Classical Heisenberg spins on the centred square lattice, with J₁, J₂, J₂′, J₃ and J₃′

The infinite centred square lattice consists of the integer points (x, y), of type A where x + y is even and B where it is odd, with metric R² = x² + y². Each site has a classical unit vector S in three dimensions, and H = Σ J Sᵢ·Sⱼ, counting each pair once, with couplings labelled by symmetry class.

class | R² | example | pairs per site
1 | 1 | (0,0) to (1,0), A–B | 2
2 | 2 | (0,0) to (1,1), A–A | 1
2′ | 2 | (1,0) to (0,1), B–B | 1
3 | 4 | (0,0) to (2,0), A–A | 1
3′ | 4 | (−1,0) to (1,0), B–B | 1

Bound the ground-state energy per site, E₀, for (J₁, J₂, J₂′, J₃, J₃′) = (5, 1, 1, 4, 4), (−4, 3, 2, 2, 1), (3, 1, 1, −1, 1) and (4, 2, 2, −1, 1).

Decimal bounds are rounded outwards (lower ones down, upper ones up). Gaps come from the printed bounds.

The Luttinger–Tisza method relaxes |S| = 1 on every site to ⟨|S|²⟩ = 1 on average. The energy is then a quadratic form in Fourier modes, so E₀ ≥ min λ(k), where λ is the lowest eigenvalue of Λ = ½ Σ J e^(ik·r), summed over the separations r from one sublattice to another. Here k·r = ux + vy, and the sublattices are those of (0,0) and (1,0). The nonzero upper entries are
Λ₁₁ = 2J₂ cos u cos v + J₃(cos 2u + cos 2v)
Λ₁₂ = J₁(cos u + cos v)
Λ₂₂ = 2J₂′ cos u cos v + J₃′(cos 2u + cos 2v)

Symmetric points of the zone, with some exact eigenvalues, are:
k₁ = (0°, 0°)
k₂ = (180°, 0°): 2J₃ − 2J₂, 2J₃′ − 2J₂′
k₃ = (90°, 90°): −2J₃′, −2J₃

For (5, 1, 1, 4, 4), in terms of each class's mean C = ⟨Sᵢ·Sⱼ⟩, the energy per site is E = 10C₁ + C₂ + C₂′ + 4C₃ + 4C₃′ ≥ −20. A squared sum of the spins a, b, c, … of a cluster is never negative, and averaging it over the cluster's symmetry images constrains these means. Brackets give the classes of its pairs. Elaborate squares can do better than simple ones, but are listed only where they match the best bound from λ.
On the straight row a (0,0), b (1,0), c (2,0) [ab, bc in class 1; ac in 3], L₁ = ⟨|a + b + c|²⟩ = 3 + 4C₁ + 2C₃ ≥ 0.
On the centred square a (1,−1), b (0,0), c (1,0), d (2,0), e (1,1) [ac, bc, cd, ce in 1; ab, ad, be, de in 2; ae, bd in 3], L₂ = ⟨|a + b + c + d + e|²⟩ = 5 + 8C₁ + 8C₂ + 4C₃ ≥ 0.
On the centred square a (0,−1), b (−1,0), c (0,0), d (1,0), e (0,1) [ac, bc, cd, ce in 1; ab, ad, be, de in 2′; ae, bd in 3′], L₃ = ⟨|a + b + c + d + e|²⟩ = 5 + 8C₁ + 8C₂′ + 4C₃′ ≥ 0.
On the square a (1,−1), b (0,0), c (2,0), d (1,1) [ab, ac, bd, cd in 2; ad, bc in 3], ⟨|b + c − a − d|²⟩ = 4 − 8C₂ + 4C₃, so L₄ = 1 − 2C₂ + C₃ ≥ 0.
On the square a (0,−1), b (−1,0), c (1,0), d (0,1) [ab, ac, bd, cd in 2′; ad, bc in 3′], ⟨|a − b − c + d|²⟩ = 4 − 8C₂′ + 4C₃′, so L₅ = 1 − 2C₂′ + C₃′ ≥ 0. So E + 19/2 = (1/2)L₁ + (7/16)L₂ + (9/16)L₃ + (5/4)L₄ + (7/4)L₅ ≥ 0.
In floating point, λ = 0, 6, −8 at the symmetric points. The least found is −9.3889, at k = (73.9°, 73.9°). A grid of N steps along each reciprocal period misses at most B(2π/N)²/8, where B sums bounds on Λ's second derivatives in those phases. With B = 23, the grids N = 8, 64, 8192 (refined only where needed, in interval arithmetic) have the least λ = −9.1908, −9.3861, −9.38889, and so prove E₀ ≥ −11.0, −9.414, −9.3889.
Coplanar spins at azimuth k·r + φ on the site at r (one φ for each sublattice), with k = (73.9°, 73.9°), φ = (0°, 180°), all at polar angle 90° (as whenever none is given), have C = (−0.2773, 0.0769, 0.0769, −0.8462, −0.8462) and E ≤ −9.3888. So −9.3889 ≤ E₀ ≤ −9.3888. Relative to the size of the upper bound, the gaps were 113% (bonds), 1.2% (squares) and 0.0011% (Luttinger–Tisza, all from the grid and rounding).

For (−4, 3, 2, 2, 1), E = −8C₁ + 3C₂ + 2C₂′ + 2C₃ + C₃′ ≥ −16.
On the sites of L₂, ⟨|a + b − 2c + d + e|²⟩ = 8 − 16C₁ + 8C₂ + 4C₃, so L₆ = 2 − 4C₁ + 2C₂ + C₃ ≥ 0.
On the sites of L₂, L₇ = ⟨|a + b − c + d + e|²⟩ = 5 − 8C₁ + 8C₂ + 4C₃ ≥ 0.
On the sites of L₁, L₈ = ⟨|a − b + c|²⟩ = 3 − 4C₁ + 2C₃ ≥ 0.
On the sites of L₃, L₉ = ⟨|a + b − c + d + e|²⟩ = 5 − 8C₁ + 8C₂′ + 4C₃′ ≥ 0. So E + 37/8 = L₆ + (1/8)L₇ + (1/4)L₈ + (1/4)L₉ ≥ 0.
Here λ = −0.2462, −2, −4 at the symmetric points. The least found is −4.5266, at k = (70.7°, 70.7°). With B = 18, the grids N = 8, 64, 8192 have the least λ = −4.5015, −4.5262, −4.5266, and so prove E₀ ≥ −5.9, −4.548, −4.5267. The eigenvector there would need |S|² = (1.25, 0.75) on the sublattices.
Lyons and Kaplan fix ⟨|S|²⟩ on each type of site, so a shift of Λ’s diagonal that sums to zero costs unit spins nothing. Adding 3/5 on A and −3/5 on B lifts the least λ to −4.4545, at k = (68.7°, 68.7°). With B = 18, the grid N = 8192 has the least λ = −4.4545, and so proves E₀ ≥ −4.4546.
Coplanar spins with k = (68.7°, 68.7°), φ = (0°, 0°) have C = (0.36325, 0.13195, 0.13195, −0.73610, −0.73610) and E ≤ −4.4545. So −4.4546 ≤ E₀ ≤ −4.4545. The gaps were 259% (bonds), 3.8% (squares), 1.6% (Luttinger–Tisza) and 0.0022% (Lyons–Kaplan, all from the grid and rounding).

For (3, 1, 1, −1, 1), E = 6C₁ + C₂ + C₂′ − C₃ + C₃′ ≥ −10.
On a (0,−1), b (−1,0), c (0,0), d (1,0), e (0,1), f (1,1) [ac, bc, cd, ce, df, ef in 1; cf in 2; ab, ad, be, de in 2′; ae, bd in 3′; af, bf in a further class 4, with R² = 5], ⟨|a + b + 3c + d + e + f|²⟩ = 14 + 28C₁ + 6C₂ + 8C₂′ + 4C₃′ + 4C₄, so 7 + 14C₁ + 3C₂ + 4C₂′ + 2C₃′ + 2C₄ ≥ 0. On a (−1,0), b (0,0), c (1,0), d (−1,1), e (1,1), f (0,2) [ab, ad, bc, ce in 1; bd, be, df, ef in 2; bf, de in 3; ac in 3′; ae, af, cd, cf in 4], ⟨|2a + 4b + 2c + d + e − 2f|²⟩ = 30 + 40C₁ + 8C₂ − 14C₃ + 8C₃′ − 8C₄, so 15 + 20C₁ + 4C₂ − 7C₃ + 4C₃′ − 4C₄ ≥ 0. Adding these two with weights 2 and 1 cancels C₄ and leaves L₁₀ = 29 + 48C₁ + 10C₂ + 8C₂′ − 7C₃ + 8C₃′ ≥ 0. So E + 4 = (1/8)L₁₀ + (1/4)(1 − C₂) + (1/8)(1 − C₃) ≥ 0.
Here λ = −4.3246, −4, −2 at the symmetric points. The least found is −4.3246, at k₁. That is weaker than the bound so far. The eigenvector at (0°, 0°) would need |S|² = (1.32, 0.68) on the sublattices.
Adding 2 on A and −2 on B lifts the least λ to −4, at k₁ and k₃.
Collinear spins with k = (0°, 0°), φ = (0°, 180°) have C = (−1, 1, 1, 1, 1) and E = −4. So E₀ = −4. The gaps were 150% (bonds) and 0 (squares).

For (4, 2, 2, −1, 1), E = 8C₁ + 2C₂ + 2C₂′ − C₃ + C₃′ ≥ −14.
On a (0,0), b (1,0), c (2,0), d (1,1) [ab, bc, bd in 1; ad, cd in 2; ac in 3], L₁₁ = ⟨|a + b + c + 2d|²⟩ = 7 + 8C₁ + 8C₂ + 2C₃ ≥ 0.
On the square a (0,0), b (1,0), c (0,1), d (1,1) [ab, ac, bd, cd in 1; ad in 2; bc in 2′], ⟨|a + b + c + d|²⟩ = 4 + 8C₁ + 2C₂ + 2C₂′, so L₁₂ = 2 + 4C₁ + C₂ + C₂′ ≥ 0. So E + 119/23 = (7/92)L₃ + (2/23)L₁₀ + (5/92)L₁₁ + (16/23)L₁₂ + (1/2)(1 − C₃) ≥ 0.
Here λ = −4.2462, −6, −2 at the symmetric points. The least found is −6, at k₂. That is weaker than the bound so far. The eigenvector at (180°, 0°) would need |S|² = (2, 0) on the sublattices.
Adding 41/25 on A and −41/25 on B lifts the least λ to −4.3610, at k = (103.7°, 0°). With B = 12, the grid N = 8192 has the least λ = −4.36098, and so proves E₀ ≥ −4.3610.
Collinear spins with k = (180°, 0°), φ = (0°, 180°) have C = (0, −1, −1, 1, 1) and E = −4. Noncoplanar spins with k = (96.3°, 0°), φ = (180°, 0°) and polar angles (145.9°, 44.4°) have C = (−0.76623, 0.65119, 0.45675, 0.68947, 0.51637) and E ≤ −4.0870. Noncoplanar spins, optimized in the 28-site cell with periods (2,0), (0,14) (directions not listed), have C = (−0.24128, −0.70049, −0.22252, 0.63384, 0.04952) and E ≤ −4.3605. So −4.3610 ≤ E₀ ≤ −4.3605. The gaps were 221% (bonds), 19% (squares) and 0.011% (Lyons–Kaplan).